Pairing of 50 active spin-½ fermions in momentum shells of a periodic cube: quasi-spin bounds

Above one frozen level, the model keeps four levels at ε = 0, 1, 2, 3 (in model units), with room for 6, 12, 8, 6 time-reversed pairs. Of the 50 spin-½ fermions, one in level 2 and one in level 3 stay unpaired (seniority 2), and their fixed energy 3 is left out. With p_j pairs in level j, and S₊ = Σ S_j₊ creating a pair in any state,
H = 2 p₂ + 4 p₃ + 6 p₄ − G S₊S₋, G = 0.15.
Bound the lowest energy E in this sector.

Bounds are rounded outwards (lower ones down, upper ones up), and the terms that go into them to the safe side. Gaps come from the printed numbers, unless stated otherwise.

Blocking leaves Ω = 6, 11, 7, 6 places for 24 pairs. The levels are quasi-spins 3, 11/2, 7/2, 3, with S_j₊S_j₋ = p_j(Ω_j − p_j + 1). The Fermi sea p = (6, 11, 7, 0) gives E ≤ 50 − 0.15·(6·1 + 11·1 + 7·1) = 46.4. The total quasi-spin is ≤ 15, so its Casimir gives S₊S₋ ≤ 24·7 = 168 and E ≥ 50 − 0.15·168 = 24.8. The state φ that attains 168 fills each level to 4/5, and has energy (4/5)·86 − 25.2 ≤ 43.60.

Schur complement. The state φ draws 24 of 30 places without replacement, so its energy variance is (24·6/29)·[372/30 − (86/30)²] ≤ 20.767. Orthogonal to φ the quasi-spin is ≤ 14, so S₊S₋ ≤ 23·6 and H ≥ 50 − 0.15·138 = 29.3. The lower root of (43.6 − E)(29.3 − E) = 20.767 gives E ≥ 27.97.

Hole pairs as bosons. The full levels have Σ 2ε_jΩ_j = 86, and S₊S₋ = S₋S₊ + 18. Since Ω_j − p_j ≥ S_j₋S_j₊/Ω_j, Cauchy–Schwarz shows that each of the 6 missing pairs takes away at most z, for any z > 6 with G Σ Ω_j/(z − 2ε_j) ≤ 1. At z = 8.321 that sum is 0.15·(6/8.321 + 11/6.321 + 7/4.321 + 6/2.321) < 1, so E ≥ 86 − 2.7 − 6·8.321 ≥ 33.37.

Two-level pieces. Write H as a sum of three pieces, each with one step of the spectrum and a share of G, so that E is at least the sum of their minima. With q pairs above level k, a piece is tridiagonal in q, for two quasi-spins that Perron–Frobenius makes maximal.
k | piece | quasi-spins | q | lowest ≥
1 | 2 q − 0.0075 S₊S₋ | 3, 12 | 18 to 24 | 34.991
2 | 2 q − 0.0675 S₊S₋ | 17/2, 13/2 | 7 to 13 | 7.091
3 | 2 q − 0.075 S₊S₋ | 12, 3 | 0 to 6 | −4.883
Piece 1 has diagonal (35.01, 37.07, 39.16, 41.28, 43.43, 45.61, 47.82) and off-diagonal −0.0075·(√684, √1000, √1008, √792, √460, 12). Shifted by −34.991, its pivots are 0.0190, 0.0540, 3.13, 6.27, 8.43, 10.6, 13 > 0.
Piece 2 has diagonal (9.545, 10.6, 11.925, 13.52, 15.385, 17.52, 19.925) and off-diagonal −0.0675·(√816, √1440, √1800, √1848, √1560, √936). Shifted by −7.091, its pivots are 2.45, 1.99, 1.54, 1.12, 0.748, 0.927, 8.2 > 0.
Piece 3 has diagonal (−1.8, −1.9, −1.7, −1.2, −0.4, 0.7, 2.1) and off-diagonal −0.075·(12, √460, √792, √1008, √1000, √684). Shifted by 4.883, its pivots are 3.08, 2.72, 2.23, 1.69, 1.12, 0.568, 0.21 > 0.
Summing all three, E ≥ 37.19.

Barta. No off-diagonal element of H is positive, so E is at least the least local energy Hψ/ψ of any ψ > 0. With the amplitude Π x_j^p_j on each placement of the 24 pairs, Hψ/ψ = Σ 2ε_j p_j − G[24 + (Σ p_j/x_j)(Σ (Ω_j − p_j) x_j)]. For x = 1, 0.76, 0.52, 0.28, the five lowest of the 84 fillings p and the highest are
(6, 11, 7, 0): 50 − 0.15·(24 + 33.936·1.68) ≥ 37.84
(6, 11, 1, 6): 62 − 0.15·(24 + 43.826·3.12) ≥ 37.88
(6, 5, 7, 6): 74 − 0.15·(24 + 47.47·4.56) ≥ 37.93
(0, 11, 7, 6): 86 − 0.15·(24 + 49.364·6) ≥ 37.97
(5, 6, 7, 6): 76 − 0.15·(24 + 47.785·4.8) ≥ 37.99
(3, 11, 7, 3): 68 − 0.15·(24 + 41.65·3.84) ≥ 40.40
So E ≥ 37.84.

The projected BCS state (S₁₊ + 0.72 S₂₊ + 0.46 S₃₊ + 0.26 S₄₊)²⁴|blocked⟩/24! has a squared norm of about 6.73×10⁻⁶, the t²⁴ coefficient of (1 + t)⁶ (1 + 0.5184 t)¹¹ (1 + 0.2116 t)⁷ (1 + 0.0676 t)⁶. It has ⟨p⟩ ≈ 5.67, 9.87, 5.43, 3.04 and, from unrounded values, Σ 2ε_j⟨p_j⟩ ≤ 59.69406 and ⟨S₊S₋⟩ ≥ 138.36367, so E ≤ 59.69406 − 0.15·138.36367 ≤ 38.9396. Barta's least and greatest local energies Hψ/ψ for a converged ψ > 0 (84 components, 20 ms) give 38.9327 ≤ E ≤ 38.9328, with ⟨p⟩ ≈ 5.67, 9.88, 5.45, 3.01. That upper bound is a gain of 7.4672 on the sea, of which this projected state misses 0.091%.

The column G = 0.15 gives the gap from each lower bound above to 38.9328, as a share of that gain. The other two use their own gains, and retuned, unrounded bounds.
method | G = 0.0375 | G = 0.15 | G = 0.6 | time
Casimir | 5701% | 189% | 26% | <1 ms
Schur | 5680% | 147% | 5.5% | <1 ms
bosons | 7.9% | 74% | 15% | 80 ms
two-level pieces | 155% | 23% | 0.99% | 40 ms
Barta | 373% | 15% | 0.37% | 20 ms